Bounds on the magnetization curve of the spin-1/2 Heisenberg antiferromagnet on a bond-depleted checkerboard lattice, J = (1/2, 1/4, 1, 1)

Spins 1/2 sit on an infinite checkerboard lattice with 1/6 of its bonds removed. Its 2D cell has four sites (A, B1, B2, C), and B1(−1,0) is B1 shifted by (−1,0) cells. Each cell's ten bonds form four symmetry classes:
class 1, J₁ = 1/2: A–B1, A–B1(−1,0), A–B2(0,1), A–B2(−1,1) (making one-dimensional strands)
class 2, J₂ = 1/4: B1–C, B1–C(−1,0), B2–C, B2–C(−1,0) (making one-dimensional strands)
class 3, J₃ = 1: B1–B2 (making dimers)
class 4, J₄ = 1: A–A(1,0) (making chains)
H = Σ J Sᵢ·Sⱼ − h Σ Sᶻᵢ counts each bond once, with ħ = 1. Bound the ground-state energy per site e at every h ≥ 0, and the field h* at which all spins become polarized.

Decimal bounds and ranges are rounded outwards (lower ends down, upper ends up), the cone's coefficient of sin²θ up and its highest h down. Gaps and the trial energy's size come from the rounded bounds.

Let c₁, c₂, c₃, c₄ be the mean of ⟨S·S⟩ over each class, and m that of ⟨Sᶻ⟩, which by site letter is m = (1/4)m(A) + (1/2)m(B) + (1/4)m(C). Then e = (1/2)c₁ + (1/4)c₂ + (1/4)c₃ + (1/4)c₄ − hm. A piece with total spin T has Tᶻ ≤ T, so any rising line under its levels, plotted against T, is an operator inequality in Tᶻ. Averaged over the piece's symmetry copies, it holds for these means in any state. S₁, S₂, … are a piece's spins as listed, and a sum of spins shares its letter with its quantum number.

The bond A–B1 has levels −3/4, 1/4 at T = 0, 1, so c₁ ≥ max[−3/4, m(A) + m(B) − 3/4].
The bond B1–C likewise gives c₂ ≥ max[−3/4, m(B) + m(C) − 3/4].
The bond B1–B2 likewise gives c₃ ≥ max[−3/4, 2m(B) − 3/4].
The bond A–A(1,0) likewise gives c₄ ≥ max[−3/4, 2m(A) − 3/4].
(a) On the triangle {A, B1, A(1,0)}, T = S₁+S₂+S₃ gives S₁·S₂ + S₁·S₃ + S₂·S₃ = (1/2)T(T+1) − 9/8. Its lowest level for each T is −3/4, 3/4 at T = 1/2, 3/2, and Tᶻ averages to 2m(A) + m(B). So
  2c₁ + c₄ ≥ max[−3/4, 3m(A) + (3/2)m(B) − 3/2].
(b) The triangle {B1, B2, C} has the levels of (a), and Tᶻ averages to 2m(B) + m(C). So
  2c₂ + c₃ ≥ max[−3/4, 3m(B) + (3/2)m(C) − 3/2].

Minimizing e under these, with c₁ ≤ 1/4, c₂ ≤ 1/4, c₃ ≤ 1/4, c₄ ≤ 1/4, |m(A)| ≤ 1/2, |m(B)| ≤ 1/2 and |m(C)| ≤ 1/2, gives a broken line:
h | optimal c₁, c₂, c₃, c₄ | optimal m(A), m(B), m(C) | e ≥
0 to 5/3 | −1/4, 0, −3/4, −1/4 | 1/4, 0, 1/2 | −3/8 − (3/16)h
5/3 to 3 | 0, 1/4, 1/4, −3/4 | 0, 1/2, 1/2 | −1/16 − (3/8)h
above 3 | 1/4, 1/4, 1/4, 1/4 | 1/2, 1/2, 1/2 | 5/16 − (1/2)h
As e is concave in h, and its slope is at least −1/2, only the corners need proof, each by a positive combination of the inequalities:
  h = 0: e = (1/8)c₃ + (1/4)(2c₁ + c₄) + (1/8)(2c₂ + c₃) ≥ −3/32 − 3/16 − 3/32 = −3/8
  h = 5/3: e = (11/48)(−m(C)) + (1/8)(c₃ − 2m(B)) + (1/9)(2c₁ + c₄) + (5/72)(4c₁ + 2c₄ − 6m(A) − 3m(B)) + (1/16)(4c₂ + 2c₃ − 6m(B) − 3m(C)) ≥ −11/96 − 3/32 − 1/12 − 5/24 − 3/16 = −11/16
  h = 3: e = (3/8)(−m(B)) + (1/2)(−m(C)) + (1/4)(c₂ − m(B) − m(C)) + (1/4)(c₃ − 2m(B)) + (1/8)(4c₁ + 2c₄ − 6m(A) − 3m(B)) ≥ −3/16 − 1/4 − 3/16 − 3/16 − 3/8 = −19/16

Trial states give upper bounds. In the cone state the spins have azimuth 0° at A, 120° at B1, 285° at B2, 315° at C, advancing by 240° and 195° per cell along the axes, and one polar angle θ. So e ≤ −0.1581 sin²θ + (5/16) cos²θ − (1/2)h cos θ, which is least at cos θ ≈ 0.5312 h, up to 1.
State 1 has each class-3 bond at its lowest level with T = Tᶻ = 0, and the other spins up: c₁ = 0, c₂ = 0, c₃ = −3/4, c₄ = 1/4 and m = 1/4, so e ≤ −1/8 − (1/4)h.
State 2 has all spins up: c₁ = 1/4, c₂ = 1/4, c₃ = 1/4, c₄ = 1/4 and m = 1/2, so e ≤ 5/16 − (1/2)h.

The pieces are added one at a time below. Gaps are relative to 0.158, the size of the trial energy at h = 0. The last column is what the inequalities allow once e is at most the trial energy, before that is rounded.
h | e ≥ from bonds | with (a) | with (b) | e ≤ | gap | m over its saturated value
0 | −0.938 | −0.563 | −0.375 | −0.158 (cone) | 137% | ≤ 0.64
0.5 | −0.938 | −0.594 | −0.469 | −0.250 (state 1) | 139% | ≤ 0.75
1 | −0.938 | −0.625 | −0.563 | −0.375 (state 1) | 119% | ≤ 0.82
1.5 | −1.000 | −0.719 | −0.657 | −0.500 (state 1) | 99% | 0.16 to 0.92
2 | −1.063 | −0.813 | −0.813 | −0.687 (state 2) | 80% | 0.31 to 1.00
2.5 | −1.125 | −1.000 | −1.000 | −0.937 (state 2) | 40% | 0.60 to 1.00

Above h = 3 the lower bound equals the polarized state's energy, so h* ≤ 3. The cone is lower than that state up to h = 1.882. Small tilts εu, with u = 1, 0, 0, 0 on A, B1, B2, C and reversed with each step along the first axis, do better. As Σ(uᵢ − uⱼ)² is 4, 0, 0 and 4 by class, they change a cell's energy by ε²/2 times hΣSᵢuᵢ² − ΣJSᵢSⱼ(uᵢ − uⱼ)² = (1/2)h − 3/2, which is negative for h < 3. So h* = 3 exactly.